Casimir inequalities for a spin-1 Heisenberg strip with three sites, one triangle and one square per cell

Each cell n ∈ ℤ has spins aₙ, bₙ and cₙ of length 1 (ħ = 1), and

H = Σₙ [aₙ·bₙ + bₙ·cₙ + aₙ·cₙ + bₙ·bₙ₊₁ + cₙ·aₙ₊₁].

Bound the ground-state energy per cell, e, in exact rationals by adding angular momenta.

Bounds and percentage ranges are rounded outwards (lower ends down, upper ends up). The gap and percentages come from the printed bounds.

Averaged over n, let x = ⟨aₙ·bₙ + bₙ·cₙ⟩/2, y = ⟨aₙ·cₙ⟩, z = ⟨bₙ·bₙ₊₁⟩ and u = ⟨cₙ·aₙ₊₁⟩, so that e = 2x + y + z + u. A block here is two groups of spins, with one coupling inside each and one between them. The pairs in a group of total length A add up to [A(A + 1) − Σs(s + 1)]/2, and groups of lengths A ≥ B have a scalar product in [−B(A + 1), AB]. A block's lowest level, averaged over its images under the lattice's symmetries, is a linear inequality on the means, and a linear program combines these.

Single bonds give x ≥ −2, y ≥ −2, z ≥ −2 and u ≥ −2, so e ≥ −4 − 2 − 2 − 2 = −10.

Blocks of three spins:
- (a₁ + b₁ + c₁)² ≥ 0 puts its three pairs' sum at or above (0 − 3×2)/2, so 2x + y ≥ −3 (the last optimum had −6).
- b₂·(b₁ + b₃) ≥ −1×(2 + 1), so z ≥ −3/2 (was −2).
Then e = (2x + y) + z + u ≥ −3 − 3/2 − 2 = −13/2 = −6.5. An optimal point is x = −1, y = −1, z = −3/2, u = −2. Such blocks of four, five or six gain nothing in x, y, z and u alone.

Bring in the uncoupled p = ⟨bₙ·aₙ₊₁ + cₙ·bₙ₊₁⟩/2 and q = ⟨aₙ·aₙ₊₁ + cₙ·cₙ₊₁⟩/2, which must cancel in the end:
- With a₁ + b₁ + a₂ of length 0, 1, 2 or 3, 2 c₁·(a₁ + b₁ + a₂) + a₁·b₁ + a₁·a₂ + b₁·a₂ is at least 0 − 3 = −3, −4 − 2 = −6, −6 + 0 = −6 or −8 + 3 = −5, so 3x + 2y + 2u + p + q ≥ −6.
- With a₁ + b₁ of length 0, 1 or 2, −a₂·(a₁ + b₁) + a₁·b₁ is at least 0 − 2 = −2, −1 − 1 = −2 or −2 + 1 = −1, so x − p − q ≥ −2.
Then e = (1/2)(3x + 2y + 2u + p + q) + (1/2)(x − p − q) + z ≥ −3 − 1 − 3/2 = −11/2 = −5.5. An optimal point is x = −1, y = −9/10, z = −3/2, u = −11/10, p = 2/5, q = 3/5.

Bring in the uncoupled r = ⟨aₙ·bₙ₊₁ + bₙ·cₙ₊₁⟩/2 and t = ⟨bₙ·bₙ₊₂⟩, which must cancel in the end:
- With b₁ + a₂ + c₂ + b₃ of length 0, 1, 2, 3 or 4, 4 b₂·(b₁ + a₂ + c₂ + b₃) + b₁·a₂ + b₁·c₂ + b₁·b₃ + a₂·c₂ + a₂·b₃ + c₂·b₃ is at least −4, −11, −13, −14 or −14, so 8x + y + 8z + 2p + 2r + t ≥ −14.
- With a₁ + b₁ + a₂ of length 0, 1, 2 or 3, 3 c₁·(a₁ + b₁ + a₂) + a₁·b₁ + a₁·a₂ + b₁·a₂ is at least 0 − 3 = −3, −6 − 2 = −8, −9 + 0 = −9 or −12 + 3 = −9, so 4x + 3y + 3u + p + q ≥ −9.
- With a₁ + b₁ of length 0, 1 or 2, −2 a₂·(a₁ + b₁) + a₁·b₁ is at least 0 − 2 = −2, −2 − 1 = −3 or −4 + 1 = −3, so x − 2p − 2q ≥ −3.
- With a₁ + c₁ of length 0, 1 or 2, −2 b₂·(a₁ + c₁) + a₁·c₁ is at least 0 − 2 = −2, −2 − 1 = −3 or −4 + 1 = −3, so y − 2p − 2r ≥ −3.
- b₁·b₃ ≤ 1×1, so t ≤ 1.
Then e = (1/10)(8x + y + 8z + 2p + 2r + t) + (4/15)(4x + 3y + 3u + p + q) + (2/15)(x − 2p − 2q) + (1/10)(y − 2p − 2r) + (1/5)z + (1/5)u − (1/10)t ≥ −7/5 − 12/5 − 2/5 − 3/10 − 3/10 − 2/5 − 1/10 = −53/10 = −5.3. An optimal point is x = −3/5, y = −3/5, z = −3/2, u = −2, p = 3/5, q = 3/5, r = 3/5, t = 1.

All two-group blocks of up to six among seven consecutive spins (ordered a₁, b₁, c₁, a₂, …), with 12 unknowns, stay at −53/10. The uncoupled p, q, r and t were picked with hindsight, by trying subsets of the means in this program's certificate.

From above, take products of blocks in which two groups at full length are coupled to their least total spin. The projection theorem gives the moments, and a bond between blocks has their product. Periods of 1, 2 and 3 cells were searched.
- Single spins, repeated every two cells: point a₁, a₂, b₂ up and b₁, c₁, c₂ down. Then x = (−2×1 + 2×1)/4 = 0, y = −1, z = −1 and u = −1, so e ≤ −3.
- Pairs, repeated every two cells: couple c₁ with a₂ to a singlet, so that ⟨c₁·a₂⟩ = −2; point a₁, b₂ up and b₁, c₂ down. Then x = (−2×1 + 2×0)/4 = −1/2, y = 0, z = −1 and u = (−2 − 1)/2 = −3/2, so e ≤ −7/2 = −3.5.
- Up to five spins, repeated every two cells: couple b₁ + a₂ (spin 2) with c₁ + b₂ (spin 2) to a singlet, so that, for example, ⟨b₁·c₁⟩ = −3/2; couple c₂ with a₃ to a singlet, so that ⟨c₂·a₃⟩ = −2. Then x = (2×0 − 2×3/2)/4 = −3/4, y = 0, z = (−3/2 + 0)/2 = −3/4 and u = (−3/2 − 2)/2 = −7/4, so e ≤ −4.

Numerically, weighted clusters of 8 spins certify e ≥ −4.898 (0.2 s for the best cluster tried), and a matrix-product state of bond dimension 32 certifies e ≤ −4.676 (1 s). The gap between the rational bounds −53/10 and −4 is 1.30, about 28% of |e| ≈ 4.676. By the numerical bounds, the rational lower bound's own error is 30 to 48% of that gap.

The matrix-product state has x = −0.714, y = −0.448, z = −1.176, u = −1.624, p = 0.538, q = 0.305, r = 0.346 and t = 0.647 (uncertified). Its excess over −53/10, which includes its own error, is the sum of each inequality's slack times its multiplier:

inequality | slack | multiplier | product
8x + y + 8z + 2p + 2r + t ≥ −14 | 0.847 | 1/10 | 0.085
4x + 3y + 3u + p + q ≥ −9 | 0.771 | 4/15 | 0.206
x − 2p − 2q ≥ −3 | 0.600 | 2/15 | 0.080
y − 2p − 2r ≥ −3 | 0.784 | 1/10 | 0.078
z ≥ −3/2 | 0.324 | 1/5 | 0.065
u ≥ −2 | 0.376 | 1/5 | 0.075
t ≤ 1 | 0.353 | 1/10 | 0.035

These products, from the rounded means, add up to 0.624.